H₆⁵⁺ as a ladder, lowest π state: a two-sided bound from Temple's inequality, with the next level bounded by Sturmians

An electron moves around these fixed nuclei, with positions (x, y, z) in bohr:
  1: charge 1 at (1, 0.5, 0)
  2: charge 1 at (1, −0.5, 0)
  3: charge 1 at (0, 0.5, 0)
  4: charge 1 at (0, −0.5, 0)
  5: charge 1 at (−1, 0.5, 0)
  6: charge 1 at (−1, −0.5, 0)
E is the lowest level that is odd in z. In atomic units, without the constant repulsion between the nuclei, H = −∇²/2 + V, where V is the sum over the nuclei of −(charge)/(distance from the nucleus). The lowest such state is χ = z times a positive function, as it has no nodes beyond those that its symmetry forces. Since ∇²χ = 0, ∇²(χf) = χΔf, where Δf = ∇²f + 2∇χ·∇f/χ.
A variational calculation with many Gaussians gives E ≈ −2.6857 (computed). It guides the search, but the proof does not rely on it. The task is to bound E from both sides, without a basis set. Proved bounds are rounded outwards at each step, and the window comes from the printed bounds.

Let E₁ be the next level among states that are odd in z and even in x and y, as the lowest one is. On these states (H − E)(H − E₁) ≥ 0, as no level lies between. For a trial state with mean ⟨H⟩ < E₁ and variance σ² = ⟨H²⟩ − ⟨H⟩², that gives
  ⟨H⟩ − σ²/(E₁ − ⟨H⟩) ≤ E ≤ ⟨H⟩ (Temple's inequality).
E₁ may be replaced by a proved lower bound that is still above ⟨H⟩, but not by a variational estimate, which is too high. So first bound E₁ from below.

Let T = (k² − ∇²)/2. By the Birman–Schwinger principle, H has as many levels below −k²/2 as −kT⁻¹V has eigenvalues above k. For one nucleus of charge Z, that operator's eigenvalues are Z/n, and its eigenfunctions are the Sturmians of shell n, which are hydrogen-like orbitals that all have the exponent k. Keep the shells n ≤ N on each nucleus, and raise its other eigenvalues to Z/(N + 1). In the inner product ⟨f|T|g⟩, that gives
  −kT⁻¹V ≤ C + F,
where the number C is the sum of Z/(N + 1) over the nuclei, and F is the sum of Z(1/n − 1/(N + 1)) times the projection on each shell that is kept. F has finite rank, so its eigenvalues are those of a small matrix of the Sturmians' overlaps. These are polynomials times exponentials, such as (1 + kR) exp(−kR) for two 1s Sturmians a distance R apart. If C plus F's second largest eigenvalue on these states is at most k, then E₁ ≥ −k²/2. Each step tries one more shell on each group of nuclei, up to N = 3, and keeps the best if it gains enough. Here are the smallest such k, rounded up, as shells are added, where N is listed for the groups of nuclei {1, 2, 5, 6} and {3, 4}:
  N | size of the matrix | C | k | F's two largest eigenvalues | −k²/2, rounded down
  2, 2 | 2 | 2.000 | 2.07 | 0.507, 0.065 | −2.15
  3, 2 | 5 | 1.667 | 1.85 | 0.824, 0.178 | −1.72 (kept)
  2, 3 | 4 | 1.833 | 1.98 | 0.678, 0.145 | −1.97
  3, 3 | 7 | 1.500 | 1.76 | 1.013, 0.254 | −1.55 (kept)
At k = 1.76, the condition was verified in interval arithmetic, which proves E₁ ≥ −1.55.

Terms that are alike share a coefficient, and are written as sums:
  Σ is over all the nuclei
  Σ_K is over the pairs (1, 2) and (5, 6), 1.0 apart
  Σ_L is over the pairs (1, 3), (2, 4), (5, 3) and (6, 4), 1.0 apart
  Σ_M is over the pair (3, 4), 1.0 apart
  Σ_N is over the pairs (1, 4), (2, 3), (5, 4) and (6, 3), 1.4 apart
  Σ_U is over the triples (1, 3, 4), (2, 4, 3), (5, 3, 4) and (6, 4, 3)
Inside a sum, a, b and d are the electron's distances from the first, second and third nucleus. So |∇a| = 1 and Δa = 4/a, and c = ∇a·∇b is the cosine of the angle between the directions to the two nuclei. Also r² = x² + y² + z².

Now take ψ = χP, with P a combination of Slater-like functions, so that Hψ = χ(VP − ΔP/2). The variance is the mean square of Hψ/ψ − ⟨H⟩, the deviation of the local energy. The tables of regions show where that is large, but do not steer the search. Each round scans a fixed list of functions, with exponents and constants sized from the variational calculation, skipping any that are nearly combinations of those in use. Of the candidates that do not raise ⟨H⟩ too far, it keeps the one that gives the least σ². The others shown are sampled afterwards, favouring a low σ² or ⟨H⟩ but leaving out near-ties with the one kept. These rounds are only computed, and the last state is then treated rigorously.

Using the computed E, draw an exponent at random near 0.9√(−2E), and round it. Start with equal orbitals on all the nuclei, P = Σ(exp(−2.1a)).
Then ⟨H⟩ ≈ −2.59 and σ² ≈ 0.56. Temple's correction is about 0.56/1.0 ≈ 0.56.

Round 1. The variance comes from these regions:
  region | probability | share of σ² | mean deviation there
  within 0.3 of nucleus 1, 2, 5 or 6 | under 0.5% | 30% | 6
  within 0.3 of nucleus 3 or 4 | under 0.5% | 9% | 3.7
  in between | 94% | 61% | within ±0.05
  over 2 from every nucleus | 6% | under 0.5% | −0.12
Some of the candidates have these Laplacians:
  f = Σ_N((a − b)² exp(−1.05a − 1.05b)), Δf = Σ_N((8(a − b)/a − 4.2(a − b)²/a − 8(a − b)/b − 4.2(a − b)²/b + 4(1 − c) + 2.205(1 + c)(a − b)²) exp(−1.05a − 1.05b)).
  f = Σ_L(exp(−2.1a − 1.05b)), Δf = Σ_L((−8.4/a − 4.2/b + 1.1025(5 + 4c)) exp(−2.1a − 1.05b)).
  f = exp(−3√(5 + r²)), Δf = (9r²/(5 + r²) + 3r²/((5 + r²)√(5 + r²)) − 15/√(5 + r²)) exp(−3√(5 + r²)).
  f = Σ_L(exp(−1.05a − 1.05b)), Δf = Σ_L((−4.2/a − 4.2/b + 2.205(1 + c)) exp(−1.05a − 1.05b)).
With the coefficients that minimize σ² for each of the 90 candidates, the results include:
  function | its coefficient | ⟨H⟩ | σ²
  Σ_U(exp(−0.7a − 0.7b − 0.7d)) | 8.7 | −2.675 | 0.0619
  Σ_N((a − b)² exp(−1.05a − 1.05b)) | −0.84 | −2.635 | 0.238
  Σ_L(exp(−2.1a − 1.05b)) | −1.4 | −2.606 | 0.372
  exp(−3√(5 + r²)) | 1600 | −2.676 | 0.0499
  Σ_L(exp(−1.05a − 1.05b)) | −10 | −2.666 | 0.107
Keep exp(−3√(5 + r²)). Rounded, P = Σ(exp(−2.1a)) + 1600 exp(−3√(5 + r²)).
Then ⟨H⟩ ≈ −2.676 and σ² ≈ 0.050. Temple's correction is about 0.050/1.1 ≈ 0.045.

Round 2. The variance comes from these regions:
  region | probability | share of σ² | mean deviation there
  within 0.3 of nucleus 1, 2, 5 or 6 | under 0.5% | 10% | 1.3
  within 0.3 of nucleus 3 or 4 | under 0.5% | 1% | −0.29
  in between | 94% | 86% | 0.01
  over 2 from every nucleus | 6% | 3% | −0.12
Some of the candidates have these Laplacians:
  f = z² exp(−2.1√(2 + r²))/(2 + r²), Δf = (6/(2 + r²) − 18.9z²/((2 + r²)√(2 + r²)) − 18z²/(2 + r²)² + 4.41r²z²/(2 + r²)² + 10.5r²z²/((2 + r²)²√(2 + r²)) + 8r²z²/(2 + r²)³) exp(−2.1√(2 + r²)).
  f = Σ_N(exp(−1.05a − 1.05b)/(a + b)), Δf = Σ_N((−4.2/(a(a + b)) − 4.2/(b(a + b)) + 2.205(1 + c)/(a + b) − 4/(a(a + b)²) − 4/(b(a + b)²) + 4.2(1 + c)/(a + b)² + 4(1 + c)/(a + b)³) exp(−1.05a − 1.05b)).
  f = Σ_K(exp(−1.05a − 1.05b)), Δf = Σ_K((−4.2/a − 4.2/b + 2.205(1 + c)) exp(−1.05a − 1.05b)).
With the coefficients that minimize σ² for each of the 89 candidates, the results include:
  function | its coefficient | ⟨H⟩ | σ²
  z² exp(−2.1√(2 + r²))/(2 + r²) | −21 | −2.6766 | 0.0353
  Σ_U(exp(−0.7a − 0.7b − 0.7d)) | 3.8 | −2.6839 | 0.0106
  Σ_N(exp(−1.05a − 1.05b)/(a + b)) | 4.1 | −2.6821 | 0.0169
  Σ_K(exp(−1.05a − 1.05b)) | no gain (meaning under about 1%)
Keep Σ_U(exp(−0.7a − 0.7b − 0.7d)). Rounded, P = Σ(exp(−2.1a)) + 1600 exp(−3√(5 + r²)) + 4 Σ_U(exp(−0.7a − 0.7b − 0.7d)).
Then ⟨H⟩ ≈ −2.6838 and σ² ≈ 0.011. Temple's correction is about 0.011/1.1 ≈ 0.010.

Round 3. The variance comes from these regions:
  region | probability | share of σ² | mean deviation there
  within 0.3 of nucleus 1, 2, 5 or 6 | under 0.5% | 6% | 0.4
  within 0.3 of nucleus 3 or 4 | under 0.5% | 15% | 0.7
  in between | 94% | 74% | within ±0.005
  over 2 from every nucleus | 6% | 5% | −0.07
Some of the candidates have these Laplacians:
  f = Σ_M(exp(−1.5a − 1.5b)), Δf = Σ_M((−6/a − 6/b + 4.5 + 4.5c) exp(−1.5a − 1.5b)).
  f = Σ_M(ab exp(−1.5a − 1.5b)), Δf = Σ_M((4a/b + 4b/a − 9a − 9b + 2c + 4.5ab − 3ac − 3bc + 4.5abc) exp(−1.5a − 1.5b)).
  f = Σ_N(exp(−3a − 3b)), Δf = Σ_N((−12/a − 12/b + 18 + 18c) exp(−3a − 3b)).
  f = Σ_K((a + b)² exp(−1.05a − 1.05b)), Δf = Σ_K((8(a + b)/a − 4.2(a + b)²/a + 8(a + b)/b − 4.2(a + b)²/b + 4(1 + c) − 8.4(1 + c)(a + b) + 2.205(1 + c)(a + b)²) exp(−1.05a − 1.05b)).
With the coefficients that minimize σ² for each of the 88 candidates, the results include:
  function | its coefficient | ⟨H⟩ | σ²
  Σ_M(exp(−1.5a − 1.5b)) | −14 | −2.68528 | 0.00239
  Σ_M(ab exp(−1.5a − 1.5b)) | 11 | −2.68472 | 0.00600
  Σ_K(exp(−1.05a − 1.05b)) | 4.6 | −2.68484 | 0.00462
  Σ_N(exp(−3a − 3b)) | no gain
  Σ_K((a + b)² exp(−1.05a − 1.05b)) | 0.033 | −2.68417 | 0.0103
Keep Σ_M(exp(−1.5a − 1.5b)). Rounded, P = Σ(exp(−2.1a)) + 800 exp(−3√(5 + r²)) + 12 Σ_U(exp(−0.7a − 0.7b − 0.7d)) − 13.5 Σ_M(exp(−1.5a − 1.5b)).
Then ⟨H⟩ ≈ −2.6853 and σ² ≈ 0.0024. Temple's correction is about 0.0024/1.1 ≈ 0.0022.
One more round finds a smaller σ², but it is below the search's preset floor on σ², so that state is not kept, and the search stops.

For the last state kept, integration with interval arithmetic on boxes, with separate bounds at the nuclei and far away, gives −2.68549 ≤ ⟨H⟩ ≤ −2.68513 and σ² ≤ 0.00241. Temple's correction is at most 0.00241/1.13 ≤ 0.00214, which proves −2.68763 ≤ E ≤ −2.68513, a window of 0.0025.